The magnetization curve of the spin-(½, 1, ½, ½) Heisenberg chain with bond pattern J, J, J′, J′

Each cell n ∈ ℤ has spins aₙ, bₙ, cₙ and dₙ of lengths ½, 1, ½ and ½ (ħ = 1), and

H = H₀ − h Sᶻ_total, with H₀ = Σₙ [aₙ·bₙ + bₙ·cₙ + 2 (cₙ·dₙ + dₙ·aₙ₊₁)].

Bound M, the ground state's Sᶻ per cell, for h ≥ 0.

Bounds on energies, M and h are rounded outwards (lower ones down, upper ones up). Widths come from the printed bounds.

Let e(h) be the ground-state energy per cell. At h = 3.3, the translates of

K = a₂·b₂ + b₂·c₂ + 0.75 c₁·d₁ + 1.25 c₂·d₂ + 2 d₁·a₂ − 3.3 aᶻ₂ − 3.3 bᶻ₂ − 0.75 cᶻ₁ − 2.55 cᶻ₂ − 2.25 dᶻ₁ − 1.05 dᶻ₂

add up to H. The lowest sectors of K begin at −5.662 for total Sᶻ = ½ (25 states), −6.487 for 3/2 (16), −6.459 for 5/2 (6) and −6.25 for 7/2 (1). So e(3.3) ≥ −6.487.

Below, L ≤ e comes in the same way from clusters of up to nine spins, with the best added operator that cancels between translates. These are separate certificates, which are not printed, and L(3.3) = −6.4666 improves on the bound from K. A matrix-product state with ⟨H₀⟩ ≤ ε and magnetization m (both rounded safely) gives e ≤ U = ε − hm, rounded up. Reversing all spins shows that M ≥ 0 for h > 0. A ground state at h is a trial state at h′, so (h′ − h)M ≤ U(h) − L(h′), and the best h′ on each side gives the last column. A cluster certificate proves M = 2.5 for h > 3.619.

h | ε | m | U | L | proved M
0 | −3.2191 | 0.5 | −3.2191 | −3.235 | within ±0.51
0.3 | −3.2191 | 0.5 | −3.3691 | −3.3778 | 0.447 to 0.514
0.6 | −3.2191 | 0.5 | −3.5191 | −3.5265 | 0.473 to 0.524
0.9 | −3.2191 | 0.5 | −3.6691 | −3.677 | 0.485 to 0.547
1.2 | −3.2191 | 0.5 | −3.8191 | −3.833 | 0.49 to 0.83
1.5 | −2.7588 | 0.8478 | −4.0305 | −4.067 | 0.65 to 1.07
1.8 | −2.4208 | 1.0527 | −4.3156 | −4.349 | 0.82 to 1.23
2.1 | −1.848 | 1.3432 | −4.6687 | −4.683 | 1.06 to 1.50
2.4 | −1.5146 | 1.5 | −5.1146 | −5.1166 | 1.438 to 1.503
2.7 | −1.5146 | 1.5 | −5.5646 | −5.5665 | 1.493 to 1.504
3 | −1.5146 | 1.5 | −6.0146 | −6.0165 | 1.496 to 1.507
3.3 | −1.5146 | 1.5 | −6.4646 | −6.4666 | 1.49 to 1.82
3.6 | 1.2228 | 2.2848 | −7.0024 | −7.008 | 1.78 to 2.492
3.9 | 2 | 2.5 | −7.75 | −7.75 | 2.5

The trial energy −3.2191 − 0.5h exceeds L(0) by at most 0.0159 and L(1.2) by at most 0.0139, so 0.5 − 0.0159/h ≤ M ≤ 0.5 + 0.0139/(1.2 − h) in between. For 0.3 ≤ h ≤ 0.9, this keeps M within 0.447 to 0.547, where 1/2 is 1/5 of saturation. The trial state at h = 0 has, averaged over n, ⟨aᶻₙ⟩ = −0.229, ⟨bᶻₙ⟩ = 0.714, ⟨cᶻₙ⟩ = −0.229, ⟨dᶻₙ⟩ = 0.245, ⟨aₙ·bₙ⟩ = −0.715, ⟨bₙ·cₙ⟩ = −0.715, ⟨cₙ·dₙ⟩ = −0.447 and ⟨dₙ·aₙ₊₁⟩ = −0.447.

The trial energy −1.5146 − 1.5h exceeds L(2.4) by at most 0.002 and L(3.3) by at most 0.002, so 1.5 − 0.002/(h − 2.4) ≤ M ≤ 1.5 + 0.002/(3.3 − h) in between. For 2.625 ≤ h ≤ 3.075, this keeps M within 1.491 to 1.509, where 3/2 is 3/5 of saturation. The trial state at h = 2.4 has, averaged over n, ⟨aᶻₙ⟩ = 0.244, ⟨bᶻₙ⟩ = 0.961, ⟨cᶻₙ⟩ = 0.244, ⟨dᶻₙ⟩ = 0.052, ⟨aₙ·bₙ⟩ = 0.122, ⟨bₙ·cₙ⟩ = 0.122, ⟨cₙ·dₙ⟩ = −0.440 and ⟨dₙ·aₙ₊₁⟩ = −0.440.

At h = 3, the rows 2.4 and 3.3 give (−5.1166 + 6.0146)/0.6 ≤ M ≤ (−6.0146 + 6.4666)/0.3. That interval depends on the cluster (a run of sites in the order a₁, b₁, c₁, d₁, a₂, …) as follows.

best of up to three clusters of each length, by the sum of both L | L(2.4) | L(3.3) | M(3) | width, as a part of saturation | time
a₁…a₂ | −5.182 | −6.507 | 1.38 to 1.65 | 11% | 0.1 s
a₁…b₂ | −5.128 | −6.495 | 1.47 to 1.61 | 5.6% | 0.2 s
b₁…d₂ | −5.126 | −6.4727 | 1.481 to 1.527 | 1.8% | 0.6 s
b₁…a₃ | −5.1215 | −6.4709 | 1.488 to 1.521 | 1.3% | 2 s
first table (up to 9 spins) | −5.1166 | −6.4666 | 1.496 to 1.507 | 0.44% | 10 s

The rounded table can't prove an exactly flat plateau, but it limits how wide one can be. A state of magnetization M has ⟨H₀⟩ ≥ L + hM for every row of the first table. To be a ground state it must lie at or below every trial energy, which is possible only between the fields listed here for chosen values of M.

M | ⟨H₀⟩ ≥ | lowest h | highest h
1/2 | −3.2265 | 0 | (−2.7588 + 3.2265)/(0.8478 − 0.5) ≤ 1.35
3/2 | −1.5165 | (−1.5165 + 1.848)/(1.5 − 1.3432) ≥ 2.11 | (1.2228 + 1.5165)/(2.2848 − 1.5) ≤ 3.50